Stability against breakup of charges (+4, −1, −1, −1) of masses (1.5, 1.5, 1.5, 1)

Four point charges move in continuous three-dimensional space, with H = Σ pᵢ²/2mᵢ + Σᵢ<ⱼ qᵢqⱼ/rᵢⱼ and ħ = 1. Particles 1 to 4 have charges +4, −1, −1, −1 and masses 1.5, 1.5, 1.5, 1. E is the bottom of the spectrum, at zero total momentum, with identical particles symmetric in space. Labels such as 12 name groups of particles. Is there a bound state, and by how much?

All bounds are rounded outwards (lower ones down, upper ones up). Percentages come from the printed numbers and, except the first trial function's, are rounded down.

By the HVZ theorem the continuum starts at the lowest breakup into two fragments. A trial energy proves binding only against lower bounds on those. A fragment with no attraction counts as 0, and a pair with attraction −g/r and ν = 1/mᵢ + 1/mⱼ has −g²/(2ν). Triples are bounded below by a verified local energy (Barta) or by their pairs. Upper bounds come from Gaussians or from their own breakups. Rounded outwards:
12, 13: g = 4, ν = 4/3, energy −6
14: g = 4, ν = 5/3, energy −4.8
123: [−10.6130, −10.5854], at least 76% below its pair 12
124, 134: [−9.4892, −9.4701], at least 57% below its pair 12

The breakups, up to symmetry, are:
fragments | their charges | energy
123 + 4 | +2, −1 | [−10.6130, −10.5854]
124 + 3 | +2, −1 | [−9.4892, −9.4701]
12 + 34 | +3, −2 | −6
14 + 23 | +3, −2 | −4.8
234 + 1 | −3, +4 | 0
The lowest is 123 + 4. If the lowest breakup has oppositely charged fragments, their 1/r tail binds them. Here every breakup is of that type. So the system is bound whatever a trial function gives.

A first trial function is exp(−Σ aᵢⱼrᵢⱼ²), with a₁₂ = a₁₃ = 1.9, a₁₄ = 0.81 and the rest zero. Its kinetic energy is (3/2)Σaν ≈ (3/2)(2 × 1.9 × 4/3 + 0.81 × 5/3) ≈ 9.63. Each ⟨1/r⟩ is √(8/(πΩ)), where Ω is the pair's resistance in a network of conductances aᵢⱼ: Ω₁₂ = Ω₁₃ = 0.5263, Ω₁₄ = 1.235, Ω₂₃ = 1.053, Ω₂₄ = Ω₃₄ = 1.761. The potential energy is −8 × 2.200 − 4 × 1.436 + 1.555 + 2 × 1.203 ≈ −19.38. The total, about −9.75, is 8.1% short of −10.6130.

Sums of such Gaussians, symmetrized and with every aᵢⱼ locally optimized as a random search adds terms, under a growing cap on their widths, give in ball arithmetic the upper bounds U. Margins are relative, and rounded down.
Gaussians | U | margin below −10.6130 | below −10.5854 (no proof) | seconds
1 | −11.00 | 3.64% | 3.91% | 0.03
3 | −12.26 | 15.5% | 15.8% | 0.1
8 | −12.59 | 18.6% | 18.9% | 0.3
20 | −12.6673 | 19.3% | 19.6% | 1.3
60 | −12.6787 | 19.4% | 19.7% | 3.5
200 | −12.6793 | 19.4% | 19.7% | 14

U first passes −10.6130 with one Gaussian. The system is bound, by at least 2.06. A separate splitting of H into triples gives E ≥ −12.855, so the binding energy is at most 2.27.

In the last trial state (⟨1/r⟩ is rounded so as to raise the energy, and ⟨r⟩ is uncertified):
pairs | qᵢqⱼ | ⟨1/r⟩ | ⟨r⟩ | ⟨r⟩ of the pair alone
12, 13 | −4 | 2.7681 | 0.552 | 0.500
14 | −4 | 1.9940 | 0.776 | 0.625
23 | +1 | 1.8204 | 0.739 | –
24, 34 | +1 | 1.4710 | 0.925 | –